³²S in Elliott's model with Majorana exchange and spin–orbit coupling: Casimir bounds

³²S is modelled as eight protons and eight neutrons in the sd shell, a finite basis of six oscillator orbitals, outside ¹⁶O. In MeV,
H = −0.02 Q·Q − 0.2 M − Σl·s,
where Q = Σ √(16π/5) r²Y₂ is Elliott's quadrupole operator within the shell (oscillator length 1), M sums the exchange of positions over all pairs, and Σl·s is the spin–orbit coupling. Bound the ground-state energy E.

Bounds are rounded outwards (lower ones down, upper ones up). Gaps come from the printed numbers.

E is at least the sum of the terms' separate minima, which group theory bounds. Q·Q = 4C − 3L(L + 1) ≤ 4C, with the SU(3) Casimir C = λ² + μ² + λμ + 3λ + 3μ. The orbital symmetry is a Young diagram of 16 boxes, with at most four columns (for the four spin–isospin states). Its greatest C comes from giving its rows to orbitals (n_z, n_x, n_y) in an extreme order, with λ = Σ(n_z − n_x) and μ = Σ(n_x − n_y). For [4 4 4 4],
4·(2,0,0) + 4·(1,1,0) + 4·(1,0,1) + 4·(0,2,0) = (16, 12, 4), so (λ, μ) = (4, 8) and C = 148.
M is fixed by the diagram, as pairs in a row minus pairs in a column: 24 − 24 = 0.
The best eight of the 13 diagrams are:
diagram | quanta | (λ, μ) | C | M | −0.08 C − 0.2 M
[4 4 4 4] | (16, 12, 4) | (4, 8) | 148 | 0 | −11.84
[4 4 4 3 1] | 4·(2,0,0) + 4·(1,1,0) + 4·(0,2,0) + 3·(1,0,1) + (0,1,1) = (15, 13, 4) | (2, 9) | 136 | −4 | −10.08
[4 4 4 2 2] | 4·(2,0,0) + 4·(1,1,0) + 4·(0,2,0) + 2·(1,0,1) + 2·(0,1,1) = (14, 14, 4) | (0, 10) | 130 | −6 | −9.2
[4 4 3 3 2] | 4·(2,0,0) + 4·(1,1,0) + 3·(1,0,1) + 3·(0,2,0) + 2·(0,1,1) = (15, 12, 5) | (3, 7) | 109 | −8 | −7.12
[4 4 4 2 1 1] | 4·(2,0,0) + 4·(1,1,0) + 4·(0,2,0) + 2·(1,0,1) + (0,1,1) + (0,0,2) = (14, 13, 5) | (1, 8) | 100 | −8 | −6.4
[4 4 3 3 1 1] | 4·(2,0,0) + 4·(1,1,0) + 3·(1,0,1) + 3·(0,2,0) + (0,1,1) + (0,0,2) = (15, 11, 6) | (4, 5) | 88 | −10 | −5.04
[4 4 3 2 2 1] | 4·(2,0,0) + 4·(1,1,0) + 3·(0,2,0) + 2·(1,0,1) + 2·(0,1,1) + (0,0,2) = (14, 12, 6) | (2, 6) | 76 | −12 | −3.68
[4 3 3 3 3] | 4·(2,0,0) + 3·(1,1,0) + 3·(1,0,1) + 3·(0,2,0) + 3·(0,1,1) = (14, 12, 6) | (2, 6) | 76 | −12 | −3.68

Next, l·s is 1 in d5/2, 0 in s1/2 and −3/2 in d3/2. Filling in that order with protons and with neutrons, Σl·s ≤ 2·[6·1 + 2·0] = 12. Together, E ≥ −11.84 − 1·12 = −23.84 MeV.

The density-matrix conditions DQG (⟨O†O⟩ ≥ 0 for O quadratic in the nucleon operators) and T1, T2 (⟨O†O + OO†⟩ ≥ 0 for cubic O) treat the terms together. The caps Q·Q ≤ 592, M ≤ 0 and Σl·s ≤ 12 can be added to them. Gaps to the best upper bound are shares of the quadrupole energy's cap, 11.84 MeV, and the relaxations' means are uncertified.
method | bound | gap | ⟨Q·Q⟩ | ⟨M⟩ | ⟨Σl·s⟩ | time
separate minima | ≥ −23.84 | 82% | – | – | – | –
DQG | ≥ −16.38 | 19% | 658.68 | −1.72 | 3.54 | 90 ms
DQG, caps | ≥ −16.22 | 17% | 592.00 | −2.59 | 4.90 | 90 ms
DQG, T1, T2 | ≥ −14.95 | 6.6% | 519.61 | −2.71 | 5.09 | 0.9 s
DQG, T1, T2, caps | ≥ −14.95 | 6.6% | 519.61 | −2.71 | 5.09 | 0.9 s
Hartree–Fock | ≤ −12.62 | – | 416.80 | −3.57 | 5.00 | 0.1 s
diagonalization | ≤ −14.17 | – | 460.75 | −3.38 | 5.64 | 4 s

The DQG optimum exceeds Q·Q's cap by 66.68. Adding one cap alone raises its bound to −16.22 for Q·Q, and the others change nothing to these digits. With T1 and T2, the caps add nothing to these digits. In the best trial state, the terms fall short of their caps by 0.02·(592 − 460.75) ≈ 2.63 MeV (Q·Q), 0.2·(0 − (−3.38)) ≈ 0.68 MeV (M) and 1·(12 − 5.64) ≈ 6.36 MeV (Σl·s). In all, −14.95 ≤ E ≤ −14.17 MeV, with the lower bound from the row for DQG, T1 and T2, whose own certificate isn't printed.